Classical Heisenberg spins on the hcp lattice, with J₁, J₁′ and J₂

The infinite hcp lattice consists of the integer points (x, y, z) with x − y ≡ 0 mod 3 for even z and x − y ≡ 1 mod 3 for odd z, with metric R² = x² + xy + y² + 2z². Each site has a classical unit vector S in three dimensions, and H = Σ J Sᵢ·Sⱼ, counting each pair once, with couplings labelled by symmetry class.

class | R² | example | pairs per site
1 | 3 | (0,0,0) to (1,1,0), Δz = 0 | 3
1′ | 3 | (0,0,0) to (1,0,1), Δz = ±1 | 3
2 | 6 | (0,0,0) to (0,2,1) | 3

Bound the ground-state energy per site, E₀, for (J₁, J₁′, J₂) = (20, 9, 2), (12, −2, −7), (2, 1, −1) and (6, 2, 1).

Decimal bounds are rounded outwards (lower ones down, upper ones up). The field that saturates the spins is rounded up, and gaps come from the printed bounds.

The Luttinger–Tisza method relaxes |S| = 1 on every site to ⟨|S|²⟩ = 1 on average. The energy is then a quadratic form in Fourier modes, so E₀ ≥ min λ(k), where λ is the lowest eigenvalue of Λ = ½ Σ J e^(ik·r), summed over the separations r from one sublattice to another. Here k·r = ux + vy + wz, and the sublattices are those of (0,0,0) and (1,0,1). The nonzero upper entries are
Λ₁₁ = Λ₂₂ = J₁(cos(2u−v) + cos(u+v) + cos(u−2v))
Λ₁₂ = (1/2)J₁′(e^(i(u+w)) + e^(i(u−w)) + e^(i(−v+w)) + e^(i(−v−w)) + e^(i(−u+v+w)) + e^(i(−u+v−w))) + (1/2)J₂(e^(i(2u−2v+w)) + e^(i(2u−2v−w)) + e^(i(2v+w)) + e^(i(2v−w)) + e^(i(−2u+w)) + e^(i(−2u−w)))

Symmetric points of the zone, with some exact eigenvalues, are:
k₁ = (0°, 0°, 0°): 3J₁ − 3J₁′ − 3J₂, 3J₁ + 3J₁′ + 3J₂
k₂ = (0°, 0°, 90°): 3J₁ (×2)
k₃ = (120°, 0°, 0°): −3J₁/2 (×2)
k₄ = (60°, −60°, 0°): J₁′ − J₁ − 3J₂, 3J₂ − J₁ − J₁′
k₅ = (120°, 0°, 90°): −3J₁/2 (×2)
k₆ = (120°, 60°, 90°): −J₁ (×2)

For (20, 9, 2), in terms of each class's mean C = ⟨Sᵢ·Sⱼ⟩, the energy per site is E = 60C₁ + 27C₁′ + 6C₂ ≥ −93. A squared sum of the spins a, b, c, … of a cluster is never negative, and averaging it over the cluster's symmetry images constrains these means. Brackets give the classes of its pairs. Elaborate squares can do better than simple ones, but are listed only where they match the best bound from λ.
On the equilateral triangle a (0,0,0), b (1,1,0), c (−1,2,0) [all pairs in class 1], ⟨|a + b + c|²⟩ = 3 + 6C₁, so L₁ = 1 + 2C₁ ≥ 0.
On the regular tetrahedron a (2,−1,0), b (0,0,0), c (1,1,0), d (1,0,1) [ab, ac, bc in class 1; ad, bd, cd in 1′], ⟨|a + b + c + d|²⟩ = 4 + 6C₁ + 6C₁′, so L₂ = 2 + 3C₁ + 3C₁′ ≥ 0.
On the regular octahedron a (0,0,0), b (1,1,0), c (−1,2,0), d (1,0,1), e (−1,1,1), f (0,2,1) [ab, ac, bc, de, df, ef in 1; ad, ae, bd, bf, ce, cf in 1′; af, be, cd in 2], ⟨|a + b + c + d + e + f|²⟩ = 6 + 12C₁ + 12C₁′ + 6C₂, so L₃ = 1 + 2C₁ + 2C₁′ + C₂ ≥ 0. So E + 65/2 = (33/2)L₁ + 5L₂ + 6L₃ ≥ 0.
In floating point, λ = 27, 60, −30, −23, −30, −20 at the symmetric points. The least found is −30.7812, at k = (110.1°, 0°, 0°). A grid of N steps along each reciprocal period misses at most B(2π/N)²/8, where B sums bounds on Λ's second derivatives in those phases. With B = 1331/12, the grids N = 8, 64, 8192 (refined only where needed, in interval arithmetic) have the least λ = −30.0122, −30.7640, −30.7812, and so prove E₀ ≥ −38.6, −30.90, −30.7813, in 1 s.
Coplanar spins at azimuth k·r + φ on the site at r (one φ for each sublattice), with k = (110.1°, 0°, 0°), φ = (0°, 180°), all at polar angle 90° (as whenever none is given), have C = (−0.483705, −0.104227, 0.175864) and E ≤ −30.7812. So −30.7813 ≤ E₀ ≤ −30.7812. Relative to the size of the upper bound, the gaps were 202% (bonds), 5.6% (squares) and 0.00032% (Luttinger–Tisza, all from the grid and rounding). The lower bound used only ⟨|S|²⟩ = 1, so it holds for every mode. The uniform mode has eigenvalue 93, so at magnetization M, E ≥ −30.7813 + 123.7813M², and a field h ≥ 247.57, which adds −hM, saturates the spins.

For (12, −2, −7), E = 36C₁ − 6C₁′ − 21C₂ ≥ −63.
On the square a (0,0,0), b (1,1,0), c (−1,1,1), d (0,2,1) [ab, cd in 1; ac, bd in 1′; ad, bc in 2], ⟨|c + d − a − b|²⟩ = 4 + 4C₁ − 4C₁′ − 4C₂, so L₄ = 1 + C₁ − C₁′ − C₂ ≥ 0. So E + 31 = 5L₂ + 21L₄ ≥ 0.
Here λ = 9, 36, −18, −31, −18, −12 at the symmetric points. The least found is −31, at k₄.
Collinear spins with k = (−60°, 60°, 0°), φ = (0°, −120°) have C = (−1/3, −1/3, 1) and E = −31. So E₀ = −31. The gaps were 103% (bonds) and 0 (squares).

For (2, 1, −1), E = 6C₁ + 3C₁′ − 3C₂ ≥ −12. Better, E + 6 = (3/2)L₂ + (3/2)L₄ + (3/2)(1 − C₂) ≥ 0.
Here λ = 6, 6, −3, −6, −3, −2 at the symmetric points. The least found is −6, at k₄.
Collinear spins with k = (180°, 0°, 0°), φ = (0°, 0°) have C = (−1/3, −1/3, 1) and E = −6. So E₀ = −6. The gaps were 100% (bonds) and 0 (squares).

For (6, 2, 1), E = 18C₁ + 6C₁′ + 3C₂ ≥ −27. Better, E + 9 = 6L₁ + 3L₃ ≥ 0.
Here λ = 9, 18, −9, −7, −9, −6 at the symmetric points. The least found is −9, at k₃ and k₅.
Coplanar spins with k = (120°, 0°, 0°), φ = (0°, 0°) have C = (−1/2, 0, 0) and E = −9. So E₀ = −9. The gaps were 200% (bonds) and 0 (squares).